Confining the equilibrium size of ¹Σ⁺ in two electrons on charges 3/2, 1/3, 1/3 and 1/3 (line)

Two electrons move in the continuum around fixed point charges: X(1), X(2), X(3) and X(4) lie on a line in that order, with spacing R. In atomic units Ĥ = h₁ + h₂ + 1/r₁₂ + C/R, with h = −∇²/2 − (3/2)/r_X(1) − (1/3)/r_X(2) − (1/3)/r_X(3) − (1/3)/r_X(4). Here C/R is the centres' exact repulsion, so C is 2·(1/9)/1 + (1/2)/1 + (1/9)/2 + (1/2)/2 + (1/2)/3 ≈ 1.194. The point group is C∞v, of whose rotations about the z axis only multiples of 45° are used to sort the states. E(R) is the lowest level in ¹Σ⁺ (totally symmetric). Where is its minimum, with the shape held fixed?

Bounds are rounded outwards (lower ones down, upper ones up), C is rounded down in the bound for small R, and each chord's constant term comes from its rounded slope. Gaps and the percentage come from the printed numbers, and the gaps are rounded up.

At each size, h is replaced by certified lower bounds on its levels, and 1/r₁₂ by the smaller (Q r₁₂ Q)⁻¹ on a set Q of orbital pairs. That is Bazley's lower bound on E, and it also gives a ρ below the next level. A normalized ψ of K correlated Gaussians gives the upper bound λ, with residual r = (Ĥ − λ)ψ. For a shift c that makes Ĥ + c positive, (Ĥ − E)(Ĥ − ρ)/(Ĥ + c) ≥ 0. This weighted form of Temple's inequality puts E within the gap μ(ρ + c)/(ρ − λ) of λ, for a certified μ ≥ ⟨r|(Ĥ + c)⁻¹|r⟩, rounded up far enough to cover the rounding of λ. An uncertified scan with a small basis locates the well and guides the choice of sizes. At R = 1.81, where ρ = −1.199 and c = 5.941:

K | λ | weighted gap
8 | −1.486 | 0.0127·4.742/0.287 ≤ 0.210
16 | −1.4920 | 0.00313·4.742/0.2930 ≤ 0.0507
32 | −1.49331 | 0.000553·4.742/0.29431 ≤ 0.00892
64 | −1.493533 | 6.15×10⁻⁵·4.742/0.294533 ≤ 0.000991
128 | −1.4935548 | 4.80×10⁻⁶·4.742/0.2945548 ≤ 0.0000773
256 | −1.49355643 | 4.38×10⁻⁷·4.742/0.29455643 ≤ 0.00000706

The well's lowest upper bound is U = −1.49355643, at R = 1.81. Other sizes, each with its own c, can do with fewer Gaussians where they lie well above that:

R | Bazley | ρ | K | λ | weighted gap | best lower bound L | seconds
0.55 | −1.0875 | −0.250 | 8 | −1.043 | 0.0212·5.379/0.793 ≤ 0.144 | −1.0875 | 7.8
1 | −1.4664 | −0.926 | 64 | −1.431832 | 9.33×10⁻⁵·4.88/0.505832 ≤ 0.000901 | −1.432733 | 12
1.28 | −1.5116 | −1.075 | 64 | −1.47746 | 8.83×10⁻⁵·4.792/0.40246 ≤ 0.00106 | −1.47852 | 10
1.47 | −1.5231 | −1.135 | 128 | −1.4886238 | 6.17×10⁻⁶·4.853/0.3536238 ≤ 0.0000847 | −1.4887085 | 18
1.59 | −1.5288 | −1.163 | 128 | −1.4918135 | 5.99×10⁻⁶·4.686/0.3288135 ≤ 0.0000854 | −1.4918989 | 17
1.67 | −1.5299 | −1.177 | 256 | −1.49292340 | 4.77×10⁻⁷·4.708/0.31592340 ≤ 0.00000711 | −1.49293051 | 45
1.72 | −1.5319 | −1.186 | 256 | −1.49331112 | 5.18×10⁻⁷·4.72/0.30731112 ≤ 0.00000796 | −1.49331908 | 44
1.75 | −1.5323 | −1.190 | 256 | −1.49345134 | 4.51×10⁻⁷·4.728/0.30345134 ≤ 0.00000703 | −1.49345837 | 40
1.77 | −1.5325 | −1.193 | 256 | −1.49351076 | 4.45×10⁻⁷·4.733/0.30051076 ≤ 0.00000701 | −1.49351777 | 39
1.783 | −1.5323 | −1.195 | 256 | −1.49353585 | 4.72×10⁻⁷·4.736/0.29853585 ≤ 0.00000749 | −1.49354334 | 46
1.79 | −1.5323 | −1.195 | 256 | −1.49354518 | 4.44×10⁻⁷·4.738/0.29854518 ≤ 0.00000705 | −1.49355223 | 48
1.81 | −1.5324 | −1.199 | 256 | −1.49355643 | 4.38×10⁻⁷·4.742/0.29455643 ≤ 0.00000706 | −1.49356349 | 45
1.832 | −1.5331 | −1.202 | 256 | −1.49354400 | 4.60×10⁻⁷·4.747/0.29154400 ≤ 0.00000749 | −1.49355149 | 44
1.84 | −1.5325 | −1.202 | 256 | −1.49353346 | 4.03×10⁻⁷·4.749/0.29153346 ≤ 0.00000657 | −1.49354003 | 43
1.855 | −1.5326 | −1.204 | 256 | −1.49350545 | 4.17×10⁻⁷·4.753/0.28950545 ≤ 0.00000685 | −1.49351230 | 48
1.878 | −1.5325 | −1.206 | 256 | −1.49344291 | 4.48×10⁻⁷·4.758/0.28744291 ≤ 0.00000742 | −1.49345033 | 45
1.915 | −1.5328 | −1.211 | 256 | −1.49329714 | 3.73×10⁻⁷·4.766/0.28229714 ≤ 0.00000630 | −1.49330344 | 40
1.97 | −1.5328 | −1.216 | 256 | −1.49299178 | 4.08×10⁻⁷·4.778/0.27699178 ≤ 0.00000704 | −1.49299882 | 46
2.05 | −1.5324 | −1.224 | 128 | −1.4923965 | 3.57×10⁻⁶·4.794/0.2683965 ≤ 0.0000638 | −1.4924603 | 17
2.17 | −1.5295 | −1.232 | 128 | −1.4912745 | 3.72×10⁻⁶·4.818/0.2592745 ≤ 0.0000692 | −1.4913437 | 19
2.35 | −1.5312 | −1.243 | 128 | −1.4893160 | 3.00×10⁻⁶·4.849/0.2463160 ≤ 0.0000591 | −1.4893751 | 17
2.6 | −1.5159 | −1.250 | 64 | −1.486459 | 3.16×10⁻⁵·4.891/0.236459 ≤ 0.000654 | −1.487113 | 12
2.95 | −1.5128 | −1.259 | 64 | −1.482799 | 2.22×10⁻⁵·4.937/0.223799 ≤ 0.000490 | −1.483289 | 11
3.5 | −1.5083 | −1.263 | 64 | −1.478333 | 1.53×10⁻⁵·4.996/0.215333 ≤ 0.000355 | −1.478688 | 9.7
4.2 | −1.5037 | −1.261 | 64 | −1.474668 | 1.10×10⁻⁵·5.055/0.213668 ≤ 0.000261 | −1.474929 | 9.7
5.2 | −1.5012 | −1.256 | 32 | −1.47178 | 7.82×10⁻⁵·5.115/0.21578 ≤ 0.00186 | −1.47364 | 8.1

Scaling lengths by R turns R²Ĥ into a kinetic energy plus R times a fixed potential, so R²E is concave and lies above its chords. Between sizes a and b, R²(E − U) is therefore at least its own chord less |U|(R − a)(b − R). Give each size with L > U the reach w = R√((L − U)/|U|), rounded down. By Cauchy–Schwarz, E stays above U between two sizes whose reaches add up to more than the step between them:

R | L − U | w | w + next w, against the step
0.55 | 0.40605643 | 0.286 | 0.487 > 0.45
1 | 0.06082343 | 0.201 | 0.329 > 0.28
1.28 | 0.01503643 | 0.128 | 0.2117 > 0.19
1.47 | 0.00484793 | 0.0837 | 0.1366 > 0.12
1.59 | 0.00165753 | 0.0529 | 0.087 > 0.08
1.67 | 0.00062592 | 0.0341 | 0.0557 > 0.05
1.72 | 0.00023735 | 0.0216 | 0.0357 > 0.03
1.75 | 0.00009806 | 0.0141 | 0.0231 > 0.02
1.77 | 0.00003866 | 0.009 | 0.01427 > 0.013
1.783 | 0.00001309 | 0.00527 | 0.00827 > 0.007
1.79 | 0.00000420 | 0.003 | —
1.81 | −0.00000706 | no reach | —
1.832 | 0.00000494 | 0.00333 | 0.00942 > 0.008
1.84 | 0.00001640 | 0.00609 | 0.01609 > 0.015
1.855 | 0.00004413 | 0.01 | 0.0258 > 0.023
1.878 | 0.00010610 | 0.0158 | 0.0407 > 0.037
1.915 | 0.00025299 | 0.0249 | 0.0629 > 0.055
1.97 | 0.00055761 | 0.038 | 0.0935 > 0.08
2.05 | 0.00109613 | 0.0555 | 0.139 > 0.12
2.17 | 0.00221273 | 0.0835 | 0.2075 > 0.18
2.35 | 0.00418133 | 0.124 | 0.294 > 0.25
2.6 | 0.00644343 | 0.17 | 0.414 > 0.35
2.95 | 0.01026743 | 0.244 | 0.593 > 0.55
3.5 | 0.01486843 | 0.349 | 0.818 > 0.7
4.2 | 0.01862743 | 0.469 | 1.069 > 1
5.2 | 0.01991643 | 0.6 | —

For small R, uniting the centres and dropping the electrons' repulsion (1s², charge 5/2) gives E ≥ −6.25 + 1.1944/R, which is at least −0.28 up to R = 0.2. Its reach there is 0.18, and 0.466 > 0.35 joins it to R = 0.55. Over R ≤ 5.2, then, E is lowest between R = 1.79 and 1.832 (±1.2%), which proves a local minimum. The chords there, rounded down to R²E ≥ 4.84226143 − 5.37863248R and 4.94922355 − 5.43772757R, keep E above −1.4936042 and −1.4936122, so that minimum is in [−1.4936122, −1.49355643]. Reaching R = 5.2 from there costs at least 0.01991643. Bazley's bounds alone do not exceed U on both sides, at these sizes.